Glauber dynamics of the Ising antiferromagnet on the rectangular lattice

Every site of the rectangular lattice (each site has 2 horizontal bonds and 2 vertical bonds) has a spin + or −. A configuration's weight has a factor 4/5 per horizontal bond with equal spins and 3/5 per vertical bond with equal spins. At rate 1 each site is redrawn given the rest. Bound the generator's least nonzero decay rate Δ, for all large periodic systems whose sides are multiples of 6 cells.

All bounds and ranges are rounded outwards (lower limits down, upper ones up). The percentage width comes from the printed bounds.

Dobrushin's bound. A one-site difference between two coupled copies heals at rate 1. It spreads to a neighbour no faster than its influence, the total variation by which it changes that neighbour's law. So Δ ≥ 1 − Σ influence. Throughout, outside neighbours are treated as independent, even if shared or adjacent, which only adds cases. A site's law, as one neighbour (the partner) changes, with one row for each value of its odds:
other neighbours | odds +:− without the partner | P(+) if the partner is +, − | influence (decimals rounded up)
horizontal bond:
horizontal +, vertical ++ | 36:125 | 144/769, 9/34 | 0.0775
horizontal +, vertical +− | 4:5 | 16/41, 1/2 | 9/82
horizontal +, vertical −− | 20:9 | 16/25, 25/34 | 81/850
horizontal −, vertical ++ | 9:20 | 9/34, 9/25 | 81/850
horizontal −, vertical +− | 5:4 | 1/2, 25/41 | 9/82
horizontal −, vertical −− | 125:36 | 25/34, 625/769 | 0.0775
vertical bond:
horizontal ++, vertical + | 48:125 | 144/769, 16/41 | 0.2030
horizontal ++, vertical − | 16:15 | 16/41, 16/25 | 256/1025
horizontal +−, vertical + | 3:5 | 9/34, 1/2 | 4/17
horizontal +−, vertical − | 5:3 | 1/2, 25/34 | 4/17
horizontal −−, vertical + | 15:16 | 9/25, 25/41 | 256/1025
horizontal −−, vertical − | 125:48 | 25/41, 625/769 | 0.2030
With the largest influences rounded up, 1 − (2·9/82 + 2·0.2498) gives Δ ≥ 0.280.

Pairs. Minus the generator is a sum H of projectors hₓ = 1 − (conditional average over site x), which commute unless adjacent, so H² ≥ H + Σ{h,h′} over bonds. Also {h,h′} ≥ −c(h + h′), with c the two sites' maximal correlation given the rest. The largest distinct values:
bond | their odds without each other | joint weights | c²
horizontal | 4:5, 4:5 | [[16,25], [25,25]] | 225²/(41·50·41·50) = 81/6724
vertical | 16:15, 16:15 | [[256,400], [400,225]] | 102400²/(656·625·656·625) = 0.0624
So the largest c on each bond equals the largest influence, and this gains nothing on Dobrushin.

The coefficient of h may depend on the other sites, which h leaves alone. An exact check shows {h,h′} + ah + a′h′ ≥ 0 with these a, listed by the site's odds without its partner, for partner +, −:
vertical bond: 48:125 → 0.26, 0.19; 125:48 → 0.19, 0.26; 16:15 → 0.27, 0.24; 3:5 → 0.25, 0.23; 5:3 → 0.23, 0.25; 15:16 → 0.24, 0.27
horizontal bond: 36:125 → 0.08, 0.08; 125:36 → 0.08, 0.08; 4:5 → 0.12, 0.11; 20:9 → 0.1, 0.1; 9:20 → 0.1, 0.1; 5:4 → 0.11, 0.12
Over its bonds, a site's a add up, for example, to 0.19 + 0.27 + 2·0.12 = 0.7 amid horizontal ++, vertical +−; 2·0.25 + 0.08 + 0.1 = 0.68 amid horizontal +−, vertical ++; 0.23 + 0.23 + 0.11 + 0.11 = 0.68 amid horizontal +−, vertical +−; 2·0.24 + 2·0.1 = 0.68 amid horizontal ++, vertical −−; 2·0.25 + 0.08 + 0.1 = 0.68 amid horizontal +−, vertical −−; 2·0.24 + 2·0.1 = 0.68 amid horizontal −−, vertical ++; 0.19 + 0.27 + 2·0.12 = 0.7 amid horizontal −−, vertical +−. The largest possible sum is 0.7, so Δ ≥ 0.3.

Clusters. A semidefinite program shares the products in H² among the bonds and the connected sets of k sites, so that each set's Σb{h,h′} + Σah is ≥ 0 for every boundary. Then Δ ≥ 1 − Σa, summed over the sets that contain a site.
k | shapes | boundary cases | Δ ≥ (each a constant) | Δ ≥ (each a depends on the neighbours) | unknowns in the latter | seconds
2 | 2 | 42 | 0.280 | 0.328 | 24 | 0.04
3 | 3 | 312 | 0.302 | 0.335 | 113 | 0.6
4 | 9 | 2428 | 0.321 | 0.339 | 359 | 20
Without the positive products of non-neighbours, k = 4 gives 0.338.

Upper bound. Δ ≤ ⟨H²⟩/⟨H⟩ for any test function. Take Σεₓuₓ, with u = 1, −1 on +, − and ε alternating in sign. With dₓ = hₓuₓ, the ratio is 1 + 2Σ_bonds Re(ε*ε′)⟨dd′⟩/Σ_sites |ε|²⟨d²⟩. Each average lies between its extremes over all boundary conditions of a surrounding patch:
patch | ⟨d²⟩ | ⟨dd′⟩ horizontal | ⟨dd′⟩ vertical | Δ ≤
8 sites (0.02 s) | 0.821 to 0.876 | 0.0762 to 0.0868 | 0.185 to 0.205 | 0.404
10 sites (0.02 s) | 0.831 to 0.87 | 0.0776 to 0.086 | 0.188 to 0.202 | 0.390
14 sites (0.04 s) | 0.846 to 0.863 | 0.0806 to 0.0843 | 0.192 to 0.199 | 0.369
20 sites (0.7 s) | 0.852 to 0.86 | 0.082 to 0.0835 | 0.195 to 0.198 | 0.356
Per cell, the last is 1 + (−2·0.082 − 2·0.195)/(0.86). So 0.339 ≤ Δ ≤ 0.356, a width of 4.8% of the upper bound.